A waveguide of width 2 with two bulges

x | 0 | 2 | 4 | 6 | 8 | 12 | 18
ceiling | 2 | 3 | 3 | 2 | 2 | 3 | 2
floor | 0 | −1 | −1 | 0 | 0 | −1 | 0

Two hard walls run straight between these heights, and level beyond them. Bound the eigenvalues λₙ of −∇² below the continuum.

Bounds are rounded outwards (lower ones down, upper ones up), and all levels with the potential V are rounded down. Gaps and percentages come from the printed numbers.

The continuum's edge is π²/4 = 2.467401. A cross-section of width w costs at least V = π²/w², so the lowest level of −f″ + Vf is a lower bound. Trial states f(x) times the local transverse ground state instead see W = V + (π²(a² + ab + b²)/3 + (a − b)²/4)/w², where a and b are the floor's and ceiling's slopes. So every level of −f″ + Wf is an upper bound (Born–Huang).

x | w | a, b | Ww²
0 to 2 | 2 to 4 | −1/2, 1/2 | 13π²/12 + 1/4 = 10.94
2 to 4 | 4 | 0, 0 | π² = 9.870
4 to 6 | 4 to 2 | 1/2, −1/2 | 13π²/12 + 1/4 = 10.94
6 to 8 | 2 | 0, 0 | π² = 9.870
8 to 12 | 2 to 4 | −1/4, 1/4 | 49π²/48 + 1/16 = 10.14
12 to 18 | 4 to 2 | 1/6, −1/6 | 109π²/108 + 1/36 = 9.989

At the energy edge − κ², the solution that decays on the left starts with f′/f = κ. By Sturm, a level lies lower exactly if f has a node or ends with f′/f < −κ. In unit steps, integrate with each step's least V at κ = 1.3, and with its largest W at κ = 1.1. The integration carries unrounded values.

to x | w there | least V | f′/f | largest W | f′/f
1 | 3 | 1.097 | 0.730 | 2.736 | 1.205
2 | 4 | 0.617 | 0.316 | 1.216 | 0.523
3 | 4 | 0.617 | 0.110 | 0.617 | −0.180
4 | 4 | 0.617 | −0.054 | 0.617 | −1.308
5 | 3 | 0.617 | −0.237 | 1.216 | node
6 | 2 | 1.097 | 0.066 | 2.736 | –
7 | 2 | 2.467 | 1.137 | 2.467 | –
8 | 2 | 2.467 | 1.287 | 2.467 | –
9 | 5/2 | 1.579 | 0.951 | 2.534 | –
10 | 3 | 1.097 | 0.666 | 1.622 | –
11 | 7/2 | 0.806 | 0.418 | 1.126 | –
12 | 4 | 0.617 | 0.172 | 0.828 | –
13 | 11/3 | 0.617 | 0.002 | 0.743 | –
14 | 10/3 | 0.734 | −0.042 | 0.899 | –
15 | 3 | 0.888 | 0.068 | 1.110 | –
16 | 8/3 | 1.097 | 0.336 | 1.405 | –
17 | 7/3 | 1.388 | 0.661 | 1.835 | –
18 | 2 | 1.813 | 0.963 | 2.497 | –

The first ends above −1.3 with no node, so no level is below 0.7774. The second has a node, so λ₁ ≤ 1.258. These and finer steps give these levels, where with V only the first is a bound:

step | levels with V | with W
1 | 0.8480, 0.8567, 1.323, 1.471, 1.785, 2.208, 2.315 | 1.064, 1.121, 1.638, 2.171, 2.209
1/4 | 0.9068, 0.9140, 1.418, 1.634, 1.904, 2.347, 2.4479 | 0.9756, 0.9976, 1.511, 1.874, 2.021, 2.45908
1/32 | 0.9285, 0.9336, 1.448, 1.693, 1.943, 2.3891 | 0.9539, 0.9714, 1.478, 1.801, 1.978, 2.4263

Cutting off a lead 1.5 widths down with a Robin wall of coefficient κ leaves a tail that costs at least its threshold minus κ². So λₙ is at least the smaller of that and the cut region's n-th level, which finite elements bound by Lehmann–Goerisch. The same functions, with tails that decay at the rate κ, give upper bounds. Binding is the edge minus the upper bound.

n | κ | lower | upper | binding/edge | gap/binding
1 | 1.232 | 0.948402 | 0.948404 | 61.6% | 0.00013%
2 | 1.226 | 0.962572 | 0.962574 | 61.0% | 0.00013%
3 | 0.9982 | 1.47076 | 1.47077 | 40.4% | 0.0010%
4 | 0.831 | 1.77657 | 1.77658 | 28.0% | 0.0014%
5 | 0.7064 | 1.96817 | 1.96818 | 20.2% | 0.0020%
6 | 0.2305 | 2.41421 | 2.41422 | 2.16% | 0.019%

Neumann cuts at x = 0 and 18 leave level 7 at or above 2.539, so exactly six levels lie below the edge. Of the binding energies of the first six, in steps of 1/32, V gives 101%, 102%, 102%, 112%, 105% and 147%, and W gives 100%, 99%, 99%, 96%, 98% and 77%.